Stability against breakup of charges (+3, −2, +3, −2) of masses (3, 2, 1.5, 1)

Four point charges move in continuous three-dimensional space, with H = Σ pᵢ²/2mᵢ + Σᵢ<ⱼ qᵢqⱼ/rᵢⱼ and ħ = 1. Particles 1 to 4 have charges +3, −2, +3, −2 and masses 3, 2, 1.5, 1. E is the bottom of the spectrum, at zero total momentum. Labels such as 12 name groups of particles. Is there a bound state, and by how much?

All bounds are rounded outwards (lower ones down, upper ones up). Percentages come from the printed numbers and, except the first trial function's, are rounded down.

By the HVZ theorem the continuum starts at the lowest breakup into two fragments. A trial energy proves binding only against lower bounds on those. A fragment with no attraction counts as 0, and a pair with attraction −g/r and ν = 1/mᵢ + 1/mⱼ has −g²/(2ν). Triples are bounded below by a verified local energy (Barta) or by their pairs. Upper bounds come from Gaussians or from their own breakups. Rounded outwards:
12: g = 6, ν = 5/6, energy −21.6
14: g = 6, ν = 4/3, energy −13.5
23: g = 6, ν = 7/6, energy [−15.429, −15.428]
34: g = 6, ν = 5/3, energy −10.8
123: [−21.634, −21.600], not shown to be below its pair 12
124: [−24.076, −24.010], at least 11% below its pair 12
134: [−13.522, −13.500], not shown to be below its pair 14
234: [−17.736, −17.689], at least 14% below its pair 23

The breakups are:
fragments | their charges | energy
12 + 34 | +1, +1 | −32.4
14 + 23 | +1, +1 | [−28.929, −28.928]
124 + 3 | −1, +3 | [−24.076, −24.010]
123 + 4 | +4, −2 | [−21.634, −21.600]
234 + 1 | −1, +3 | [−17.736, −17.689]
134 + 2 | +4, −2 | [−13.522, −13.500]
13 + 24 | +6, −4 | 0
The lowest is 12 + 34.

A first trial function is exp(−Σ aᵢⱼrᵢⱼ²), with a₁₂ = 15, a₁₄ = 0.039, a₂₃ = 0.050, a₃₄ = 3.6 and the rest zero. Its kinetic energy is (3/2)Σaν ≈ (3/2)(15 × 5/6 + 0.039 × 4/3 + 0.050 × 7/6 + 3.6 × 5/3) ≈ 27.9. Each ⟨1/r⟩ is √(8/(πΩ)), where Ω is the pair's resistance in a network of conductances aᵢⱼ: Ω₁₂ = 0.06657, Ω₁₃ = 11.31, Ω₁₄ = 11.34, Ω₂₃ = 11.30, Ω₂₄ = 11.34, Ω₃₄ = 0.2761. The potential energy is −6 × 6.185 + 9 × 0.4745 − 6 × 0.4739 − 6 × 0.4747 + 4 × 0.4739 − 6 × 3.037 ≈ −54.9. The total, about −27.0, is 17% short of −32.400.

Sums of such Gaussians, with every aᵢⱼ locally optimized as a random search adds terms, under a growing cap on their widths, give in ball arithmetic the upper bounds U. Margins are relative, and rounded down.
Gaussians | U | margin below −32.400 | seconds
1 | −27.1 | −16.4% | 0.1
3 | −31.1 | −4.02% | 0.2
8 | −32.0 | −1.24% | 0.7
20 | −32.258 | −0.439% | 1.6
60 | −32.313 | −0.269% | 3.0
200 | −32.376 | −0.0741% | 9.9

The best U stays 0.024 above the fragments' upper bound, with ⟨r₂₄⟩ = 49 in the last trial state. So no binding is found, though these bounds don't exclude it. A separate splitting of H into triples gives E ≥ −33.97, so the binding energy is at most 1.57.